The mixture A₆B₂ in a three-dimensional trap, with Gaussian forces

Six bosons A of mass 1 and two bosons B of mass 1 move in ℝ³, each with p²/2m + ½mx² (ħ = ω = 1). A pair at distance r has V = −exp(−r²/4) for AA, V = −1.5 exp(−r²/4) for AB and V = 0.5 exp(−r²/4) for BB. E is the ground-state energy.

Bounds, including those on the pairs' levels, are rounded outwards (lower ones down, upper ones up). The gap and percentages come from the printed numbers.

The total mass is 6 + 2 = 8. Post's identity makes H − 3/2 a sum of pair terms ½wp² + ½kr² + V, with k = mm′/8 and w = (m + m′)²/(8mm′). Bazley's projection certifies their levels.
pair | number | k | w | √(wk) | first order | level ≥
AA | 15 | 1/8 | 1/2 | 0.2500 | 0.3750 − 0.5443 | −0.2522
AB | 12 | 1/8 | 1/2 | 0.2500 | 0.3750 − 0.8165 | −0.6076
BB | 1 | 1/8 | 1/2 | 0.2500 | 0.3750 + 0.2722 | 0.6178
So E ≥ 1.5 − 15 × 0.2522 − 12 × 0.6076 + 0.6178 = −8.9564.

The internal kinetic energy of A₆ and B₂ can be reshared, since any normalized mix of pᵢ − P/N, pⱼ − P′/N′ and two species' relative momentum is conjugate to r, with P and P′ their total momenta. A share s from N bosons of total mass M gives like pairs w = 4s/M, and n unlike pairs √w = Σ√(s(N − 1)²/Mn) + √((M + M′)²/8MM′n). A gives 0.689 (was 3/4) to AA and 0.311 (was 1/4) to AB; B gives 0.989 (was 3/4) to AB and 0.011 (was 1/4) to BB (0.34 s to optimize).
pair | w, rounded down | √(wk) | first order | level ≥
AA | 0.689 × 2/3 ≥ 0.45933 | 0.2396 | 0.3594 − 0.5558 | −0.2798
AB | [√(0.311 × 25/72) + √(0.989 × 1/24) + √(1/18)]² ≥ 0.58876 | 0.27128 | 0.4069 − 0.7829 | −0.5406
BB | 0.011 × 2 ≥ 0.022000 | 0.05244 | 0.0787 + 0.4305 | 0.4526
Now E ≥ 1.5 − 15 × 0.2798 − 12 × 0.5406 + 0.4526 = −8.7316.

From above take exp(−½Σar²), with a = 0.22 for AA, 0.26 for AB and 0.12 for BB. A pair has ⟨r²⟩ = (3/2)R and ⟨exp(−r²/4)⟩ = (1 + R/4)^(−3/2), where R is its resistance in a network of conductances a. Modes within A have stiffness 6 × 0.22 + 2 × 0.26 = 1.84 and within B have stiffness 6 × 0.26 + 2 × 0.12 = 1.8. Energies are rounded up.
pair | R | (3/4)a(1/m + 1/m′) | (3/4)kR | ⟨V⟩ | all such pairs
AA | 2/1.84 ≈ 1.08696 | 0.33000 | 0.10191 | −0.69727 | −3.98040
AB | (5/6)/1.84 + (1/2)/1.8 + 1/3.120 ≈ 1.0512 | 0.39000 | 0.09855 | −1.05703 | −6.82176
BB | 2/1.8 ≈ 1.1111 | 0.18000 | 0.10417 | 0.34617 | 0.63034
With the centre of mass, E ≤ −8.6718.

So −8.7316 ≤ E ≤ −8.6718. The gap 0.0598 is 0.25% of the trial state's Σ|⟨V⟩| = 23.5, and resharing closed 79% of Post's. Gaussians of the unrounded widths overshoot the reshared levels by totals of 0.0207 for AA, 0.0262 for AB and 0.0126 for BB, leaving 0.0003 for the trial state's extra kinetic energy and rounding. Attraction wins, as E is below the free 12. Without the trap this state has internal energy −12.987 or less, so some of the atoms bind by themselves.

Changing only AB gives:
V for AB | A's share to AB | Post | reshared | upper
1.5 exp(−r²/4) | 0.037 | 9.404 | 10.039 | 11.222
−0.75 exp(−r²/4) | 0.212 | −2.659 | −2.546 | −2.499
−3 exp(−r²/4) | 0.457 | −22.756 | −21.974 | −21.902